Lower bounds from spin-reflection positivity for a seven-site cluster with 13 bonds in the attractive Hubbard model

The seven sites have one orbital each, and the 13 bonds are 1–2–…–7, 1–7, 2–6, 3–5, 3–7, 4–6, 4–7 and 5–7. The Hamiltonian is H = −t Σ hᵢⱼ + U Σ nᵢ↑nᵢ↓, where hᵢⱼ = Σσ (c†ᵢσ cⱼσ + h.c.) hops along a bond. Here t = 1 and U = −4, so energies are in units of t.

E(N) is the lowest energy of this finite lattice model with N electrons. We certify E(8) and its even neighbours.

Bounds are rounded outwards (lower ones down, upper ones up), unless marked ≈. Differences and percentages come from the printed numbers.

Every multiplet of 8 electrons has a state with four of each spin. Its amplitudes form a 35×35 matrix W, indexed by the up and down occupations a and b. H acts as L(W) = TW + WT + D∘W, where T is the one-body operator for four spinless fermions, ∘ multiplies entries and D(a, b) = −4a·b. So D is minus a Gram matrix.

Replacing a Hermitian W by |W| can't raise that term and changes no other, so some lowest state has W₀ ⪰ 0 (Lieb). If W ≻ 0 and L(W) ⪰ eW, then E(8) tr(W₀W) = tr(W₀L(W)) ≥ e tr(W₀W). This matrix form of Barta's bound needs only 35×35 factorizations for 1,225 amplitudes. The one-electron levels are −3.943, −1, 0 (twice), 1, 1.391 and 2.552. W = 1 has L(W) = 2T − 16, so the lowest four give e ≈ 2×(−4.943) − 16 = −25.886. The best determinant found gives −20.84358 and a converged Lanczos vector −21.49900. Errors below are measured from the latter, as shares of the correlation energy between the two, 0.65542.

The matrix exp(−βT) is a number-projected BCS state, and multiplying its entries by exp(−gD), a Gutzwiller factor, keeps it positive. With tr W² = 1 and δ = 10⁻⁷ added to the diagonal, the largest e and the Rayleigh quotient bracket E(8) (a dash is below −100):

β | g = 0 | g = 0.05 | g = 0.1 | g = 0.2 | g = 0.3
0.3 | [−22.49, −20.4] | [−22.9, −20.2] | [−23.2, −19.8] | [−23.9, −18.9] | [−24.4, −18.1]
0.5 | [−48, −20.78] | [−22.28, −20.84] | [−22.32, −20.65] | [−23.1, −19.8] | [−23.8, −18.8]
0.7 | [–, −20.71] | [−27.8, −21.00] | [−21.93, −20.99] | [−22.7, −20.3] | [−23.4, −19.3]
1.5 | [–, −20.3] | [−42, −20.92] | [−27.1, −21.24] | [−22.9, −21.09] | [−22.8, −20.2]
3 | [–, −20.1] | [−55, −20.79] | [−35, −21.18] | [−27.4, −21.22] | [−25.6, −20.51]
10 | [–, −20.1] | [–, −20.76] | [–, −21.15] | [–, −21.21] | [–, −20.52]

The best lower bound here, at β = 0.7 and g = 0.1, errs by 66%, and the best upper bound, at β = 1.5 and g = 0.1, by 40%. The latter state's own lower bound is worse than that of W = 1. Lanczos vectors grown from W = 1 needn't be positive, so δ is tuned for their lower bounds.

steps | least eigenvalue of W | δ | E(8) ≥ | error | E(8) ≤ | error
4 | −0.001 | 0.1 | −22.36 | 131% | −20.847 | 99%
8 | −0.02 | 0.1 | −22.68 | 180% | −21.445 | 8.2%
12 | 0.001 | 0.01 | −22.19 | 105% | −21.4978 | 0.18%
16 | 0.002 | 0.001 | −21.61 | 17% | −21.49897 | 0.0046%

After 57 Lanczos steps, W's eigenvalues begin 0.915, 0.203, 0.201, 0.137 and 0.131. With δ = 10⁻⁷ it proves −21.49901 ≤ E(8) ≤ −21.49900, in 0.02 s. Other sectors go the same way.

N | size of W | free electrons | E(N) ≥ | E(N) ≤ | E(N) − E(N − 2)
2 | 7 | −7.886 | −8.9096 | −8.9095 | –
4 | 21 | −9.886 | −13.7782 | −13.7781 | [−4.8687, −4.8685]
6 | 35 | −9.886 | −17.7462 | −17.7461 | [−3.9681, −3.9679]
8 | 35 | −9.886 | −21.4991 | −21.4990 | [−3.7530, −3.7528]
10 | 21 | −7.886 | −24.1321 | −24.1320 | [−2.6331, −2.6329]
12 | 7 | −5.104 | −26.5577 | −26.5576 | [−2.4257, −2.4255]

So at N = 8 the next pair costs 1.1197 to 1.1201 more than the last, against 2.000 for free electrons.